Bound states of a network with six attractive vertices and two leads

The wires are AB, AC, AD, BE, CG, EF, EG, EH, FH, GH of length 1. Half-infinite leads start at E and H. A continuous ψ has the energy ∫ψ′² + Σαψ(vertex)², with α = −2 at G; α = −1 at A, B, C, D and F; α = 0 at E; α = 1 at H. Count the levels λ = −κ² below the continuum, and bound them.

Bounds on λ and κ are rounded outwards (lower ones down, upper ones up), and for the supersolution κ coth κℓ is rounded down and κ/sinh κℓ up. Percentages and factors come from the printed bounds, and are rounded up.

For given vertex values, named after the vertices, the least energy is approached with ψ linear on the wires and nearly constant on the leads:

2A² + B² + C² + 4E² + F² + G² + 4H² − 2AB − 2AC − 2AD − 2BE − 2CG − 2EF − 2EG − 2EH − 2FH − 2GH
= (B − A − E)² + (C − A − G)² + (F − E − H)² + 3(H − 2E/3 − G/3)² + (2/3)(E − 3A/2 − 5G/2)² − (9/2)(G + 7A/9)² + (11/9)(A − 9D/11)² − (9/11)D².

With two negative squares, there are exactly two negative levels.

Cutting every wire at its midpoint lowers all levels, and forcing ψ = 0 at a vertex's neighbours raises the lowest. Either way, each attractive vertex is left at the centre of a star, whose κ solves one equation.

vertex | cut star | pinned star
A | κ[3 tanh(κ/2)] = 1, κ ≤ 0.84 | unbound: Σ1/ℓ = 3 ≥ 1
B, C, F | κ[2 tanh(κ/2)] = 1, κ ≤ 1.044 | unbound: Σ1/ℓ = 2 ≥ 1
D | κ[tanh(κ/2)] = 1, κ ≤ 1.544 | unbound: Σ1/ℓ = 1 ≥ 1
G | κ[3 tanh(κ/2)] = 2, κ ≤ 1.223 | unbound: Σ1/ℓ = 3 ≥ 2

So λ₁ ≥ −2.39. No pinned star binds, though the network does.

For given vertex values, the least energy plus κ²∫ψ² is a quadratic form. Its matrix Q has the diagonal α + κ×(leads) + Σκ coth κℓ and the off-diagonals −κ/sinh κℓ. At κ = 1.07, (κ coth κℓ, κ/sinh κℓ) is (1.355, 0.832) for ℓ = 1. Rounded down and applied to (22, 13, 16, 52, 4, 4, 10, 3), Q gives

A: 3.065×22 − 0.832×(13 + 16 + 52) = 0.038
B: 1.710×13 − 0.832×(22 + 4) = 0.598
C: 1.710×16 − 0.832×(22 + 10) = 0.736
D: 0.355×52 − 0.832×22 = 0.156
E: 6.490×4 − 0.832×(13 + 4 + 10 + 3) = 1
F: 1.710×4 − 0.832×(4 + 3) = 1.016
G: 2.065×10 − 0.832×(16 + 4 + 3) = 1.514
H: 6.135×3 − 0.832×(4 + 4 + 10) = 3.429

Such a positive vector with no negative row (a supersolution) makes Q positive semidefinite, so λ₁ ≥ −1.1449. In general Q has one negative pivot for each level below −κ². Take the pivots from A to H.

At κ = 1.058 they are 3.04, 1.47, 1.43, 0.034, 5.26, 1.56, 0.310, 0.317, and at 1.057 the negative one is H's −1.0, so −1.1194 ≤ λ₁ ≤ −1.1172.
At κ = 0.6 they are 2.35, 0.857, 0.690, −0.856, 4.43, 1.03, 0.508, 0.0057, and at 0.599 the negative ones are D's −0.86 and H's −0.021, so −0.3600 ≤ λ₂ ≤ −0.3588.

Against those upper bounds, κ² of the deepest cut stars overstates the binding energies by at most a factor of 2.2 and a factor of 4.2, and the supersolution, with κ set just above the numerical ground state's, overstates the first by at most 2.5%.

With R the inverse of the zero-energy form's matrix, changing one α by −1/Rᵥᵥ makes that form singular, and a level passes through zero.

vertex | α | Rᵥᵥ | the count becomes
A | −1 | 0 | 2 for every α
B | −1 | 10/9 | 3 for α < −19/10 ≈ −1.90
C | −1 | 7/9 | 3 for α < −16/7 ≈ −2.29
D | −1 | −11/9 | 1 for α ≥ −2/11 ≈ −0.182
E | 0 | 1/9 | 3 for α < −9
F | −1 | 1 | 3 for α < −2
G | −2 | −2/9 | 1 for α ≥ 5/2
H | 1 | 1/9 | 3 for α < −8